Bounds from closed walks for the Hubbard model on the chain at n = 1

Spin-½ electrons move on an infinite one-dimensional lattice. The bonds are j–(j+1). Each site has two bonds.

  H = −Σ_bonds t T_ij + Σ_sites U d_i,

with T_ij = Σ_σ (c†_iσ c_jσ + h.c.), n_i = n_i↑ + n_i↓ and d_i = n_i↑ n_i↓. Here t = 1 and U = 8. There is n = 1 electron per site, and e is the ground-state energy per site. What do closed walks prove about e and ⟨d⟩?

Bounds are rounded outwards (lower ones down, upper ones up), and quadrature weights so that they add up to 1. Gaps come from the printed bounds, as does the percentage after “at least”, which is rounded down.

The Langer–Mattis bound. The lattice is bipartite, so averaging over particle–hole conjugation makes every ⟨n_iσ⟩ = ½. Then b_iσ = (2n_i,−σ − 1)c_iσ has {b, b†} = 1 and ⟨{c, b†}⟩ = 0, so c and b obey Pauli's principle as two orbitals would. Since d = (c†b + b†c)/4 + n_σ/2, H is quadratic in them apart from U/4 per site, and a level ε of the hopping matrix gives the block [[ε, 1], [1, 0]] for each spin. Filling the negative levels gives
  e ≥ 2 − avg √(ε² + 4),
where avg is the mean over that matrix's spectrum. The Fermi sea in a staggered magnetic field ±Δ has ⟨d_i⟩ = ¼ − m_i², m_i being its staggered shift of ⟨n_i↑⟩. With |U|m² ≥ 2Δm − Δ²/|U|,
  e ≤ 2 + Δ²/8 − avg √(ε² + Δ²).

The band is ε = −2 cos k. Let w count the walks of j steps to each site. Then Σw², averaged over the start, is M_2j = avg ε^2j.
  From the origin, by j:
    1: 1 on (−1), (1). Σw² = 2.
    2: 2 on (0); 1 on (−2), (2). Σw² = 6.
    3: 3 on (−1), (1); 1 on (−3), (3). Σw² = 20.
    4: 6 on (0); 4 on (−2), (2); 1 on (−4), (4). Σw² = 70.
    5: 10 on (−1), (1); 5 on (−3), (3); 1 on (−5), (5). Σw² = 252.
    6: 20 on (0); 15 on (−2), (2); 6 on (−4), (4); 1 on (−6), (6). Σw² = 924.
So M_2 = 2, M_4 = 6, M_6 = 20, M_8 = 70, M_10 = 252 and M_12 = 924.

In x = ε², the square root has negative even derivatives and positive odd ones. So Gauss's quadrature overestimates its mean, and Radau's, with an extra node at x = 0, underestimates it.
  One Gauss node, at M_2: e ≥ 2 − √(2 + 4) ≥ −0.4495.
  One Radau node, at M_4/M_2 = 3 with weight M_2²/M_4 = 2/3, and Δ = 3.8: 2 + 1.805 − (1/3) × 3.8 − (2/3)√(3 + 14.44) gives e ≤ −0.2457.
More nodes are zeros of the orthogonal polynomials P_(j+1) = εP_j − a_j P_(j−1), with a_j = 2, 1, 1, 1, 1, 1. Each sum is of weight × square root, and its bound is certified from unrounded values.
  Gauss, to M_6: x² − 4x + 2 = 0 at 0.58579 and 3.41421; 0.50000 × 2.14145 + 0.50000 × 2.72290 ≈ 2.43218, so e ≥ −0.4322.
  Radau, to M_8, Δ = 3.8: x² − 5x + 5 = 0 at 1.38197 and 3.61803; 0.20000 × 3.80000 + 0.40000 × 3.97768 + 0.40000 × 4.24947 ≈ 4.05086, so e ≤ −0.2458.
  Gauss, to M_10: x³ − 6x² + 9x − 2 = 0 at 0.26795, 2.00000 and 3.73205; 0.33334 × 2.06590 + 0.33333 × 2.44949 + 0.33333 × 2.78066 ≈ 2.43201, so e ≥ −0.4321.
  Radau, to M_12, Δ = 3.8: x³ − 7x² + 14x − 7 = 0 at 0.75302, 2.44504 and 3.80194; 0.14286 × 3.80000 + 0.28572 × 3.89782 + 0.28571 × 4.10914 + 0.28571 × 4.27106 ≈ 4.05086, so e ≤ −0.2458.
Walks of 16, 24 or 32 steps give −0.4321 ≤ e ≤ −0.2458, in <0.1 s. By Radau's rule the lower formula is at most −0.4320.

Anderson's bound instead spreads one cell of H − μN over equivalent terms of an operator h on the sites 0 1 2 3 4 5, numbered from 1, and takes its lowest level over all particle numbers. The best weights, at μ = 3.95, round to
  h = −0.17(T_12 + T_56)/2 − 0.5(T_23 + T_45)/2 − 0.33 T_34 + 0.01(d_1 + d_6)/2 + 2.65(d_2 + d_5)/2 + 5.34(d_3 + d_4)/2 + 0.01(n_1 + n_6)/2 − 1.31(n_2 + n_5)/2 − 2.65(n_3 + n_4)/2.
With 0, 1, 2, … electrons the lowest levels are about 0.00, −1.71, −2.98, −3.67, −4.282, −4.284, −4.292, −4.269, −4.252, −3.62, −2.92, −1.63, 0.10. The proved minimum gives e ≥ −4.2918 + 3.95 = −0.3418. A separate certificate, not shown, has less rounded coefficients, and its own minimum over all particle numbers gives −0.3417.
Below, U varies, and the best bounds' gap is relative to |upper bound|.
U | Langer–Mattis | cluster | upper bound | gap
2 | −0.9029 | −0.9017 | −0.7825 | 15%
4 | −0.6777 | −0.6117 | −0.4688 | 30%
8 | −0.4321 | −0.3417 | −0.2458 | 39%
16 | −0.2394 | −0.1769 | −0.1244 | 42%
32 | −0.1236 | −0.0894 | −0.0623 | 43%
The cluster is better in every row. At large U the two formulas tend to −4/|U| and −2/|U|.

At U = 8, a matrix-product state of bond dimension 100 improves the upper bound to −0.3275, so at least 43% of the gap between the two 32-step bounds lies on the upper side. Thus −0.3417 ≤ e ≤ −0.3275. The lower bound comes from the separate certificate for the cluster. Since e is concave in U with slope ⟨d⟩, the chord to U = 16 gives ⟨d⟩ ≥ (−0.1769 + 0.3275)/8 ≥ 0.018, and that to U = 4 gives ⟨d⟩ ≤ (−0.3275 + 0.6117)/4 ≤ 0.072. Uncertified, the lower formula's slope is 0.041, and the best trial state has 0.037.